Γ₈⊗t₂ Jahn–Teller model with anharmonicity: seventh level of a sector

An electronic quartet is coupled to three degenerate vibrations aᵢ through Hermitian 4×4 matrices with ΓᵢΓₖ + ΓₖΓᵢ = 2δᵢₖ. Their number of quanta, N = Σaᵢ†aᵢ, has no cut-off, and in units of one quantum
H = N + 0.02N(N − 1) + 0.6ΣᵢΓᵢ(aᵢ + aᵢ†).
Enclose the seventh-lowest eigenvalue E among the states that H connects to a state with no quanta.

Bounds are rounded outwards (lower ones down, upper ones up). Gaps come from the printed numbers.

With A = ΣΓᵢaᵢ, anticommutation gives AA† + A†A = 2N + 3. So repeated A† generates a chain from N = 0, along which A†A takes the values 0, 3, 2, 5, 4, …. In this chain d(n) = ⟨n|H|n⟩ and β(n) = ⟨n−1|H|n⟩², counting sites from 0.
d(2j) = 2j + 0.02(2j)(2j−1) = 0.08j² + 1.96j, β(2j) = 0.36(2j).
d(2j+1) = (2j+1) + 0.02(2j+1)(2j) = 0.08j² + 2.04j + 1, β(2j+1) = 0.36(2j+3).
Thus d = 0, 1, 2.04, 3.12, 4.24, 5.4, 6.6, 7.84, … and β = 0, 1.08, 0.72, 1.8, 1.44, 2.52, 2.16, 3.24, ….

For any weight q > 0, a link can lower the energy by at most qψ(n)² + (β/q)ψ(n−1)², by a completed square. So H ≥ diag R, with R(n) = d(n) − q(n) − β(n+1)/q(n+1) and q(0) = 0. For the tail, q(2j) = 0.32(2j) and q(2j+1) = 0.25(2j+3) give
R(2j) = 0.08j² + 1.96j − 0.32(2j) − 1.44 = 0.08j² + 1.32j − 1.44,
R(2j+1) = 0.08j² + 2.04j + 1 − 0.25(2j+3) − 1.125 = 0.08j² + 1.54j − 0.875.
Beyond site 12, R(n) ≥ R(13) = 11.245 ≥ x = 6.454, so there the pivots of H − x, eliminated inwards by p(n) = d(n) − x − β(n+1)/p(n+1), are at least q(n). From q(13) = 3.75, rounding down:
p(12): 8.186 − 5.4/3.75 → 6.746
p(11): 6.746 − 4.32/6.746 → 6.105
p(10): 5.346 − 4.68/6.105 → 4.579
p(9): 3.986 − 3.6/4.579 → 3.199
p(8): 2.666 − 3.96/3.199 → 1.428
p(7): 1.386 − 2.88/1.428 → −0.631
p(6): 0.146 + 3.24/0.631 → 5.28
p(5): −1.054 − 2.16/5.28 → −1.464
p(4): −2.214 + 2.52/1.464 → −0.493
p(3): −3.334 + 1.44/0.493 → −0.414
p(2): −4.414 + 1.8/0.414 → −0.067
p(1): −5.454 + 0.72/0.067 → 5.292
p(0): −6.454 − 1.08/5.292 → −6.659
With six negative pivots, Sylvester's law of inertia allows at most six levels below x, so E ≥ 6.454.

Cutting the chain after site 12 can only raise each level (Ritz). At x = 6.456, rounding up:
p(12): 8.184 → 8.184
p(11): 6.744 − 4.32/8.184 → 6.217
p(10): 5.344 − 4.68/6.217 → 4.592
p(9): 3.984 − 3.6/4.592 → 3.201
p(8): 2.664 − 3.96/3.201 → 1.427
p(7): 1.384 − 2.88/1.427 → −0.634
p(6): 0.144 + 3.24/0.634 → 5.255
p(5): −1.056 − 2.16/5.255 → −1.467
p(4): −2.216 + 2.52/1.467 → −0.498
p(3): −3.336 + 1.44/0.498 → −0.444
p(2): −4.416 + 1.8/0.444 → −0.361
p(1): −5.456 + 0.72/0.361 → −3.461
p(0): −6.456 + 1.08/3.461 → −6.143
Seven are negative, so E < 6.456.

Likewise, with more digits and enough sites to converge, for levels 1 to 8:
level | uncoupled | lower | upper
1 | 0 | −0.7518 | −0.7517
2 | 1 | 0.7079 | 0.7080
3 | 2.04 | 1.7925 | 1.7926
4 | 3.12 | 2.7732 | 2.7733
5 | 4.24 | 4.0688 | 4.0689
6 | 5.4 | 5.0789 | 5.0790
7 | 6.6 | 6.4548 | 6.4549
8 | 7.84 | 7.5590 | 7.5591
Levels 3 and 4 stay at least 0.980 apart.

Levels 6 to 8 have the mean spacing D ≈ 1.24. Each row is a separate certificate, whose pivots keep more digits than the worked ones.
last site kept | lower (pivots) | upper (chain cut there) | gap/D | time
6 | 4.46 (tail) | 7.87 | 2.8 | 3 ms
7 | 5.12 (tail) | 7.00 | 1.5 | 10 ms
9 | 6.421 | 6.509 | 0.071 | 3 ms
11 | 6.4537 | 6.4558 | 0.0017 | 3 ms
13 | 6.4548366 | 6.4548466 | 8.1e-6 | 9 ms
15 | 6.454842733 | 6.454842751 | 1.5e-8 | 8 ms
(tail): set by the least R further out.

The uncertified eigenvector's largest weights are 25% on site 5, 22% on site 8 and 21% on site 4, with ⟨N⟩ ≈ 6.13.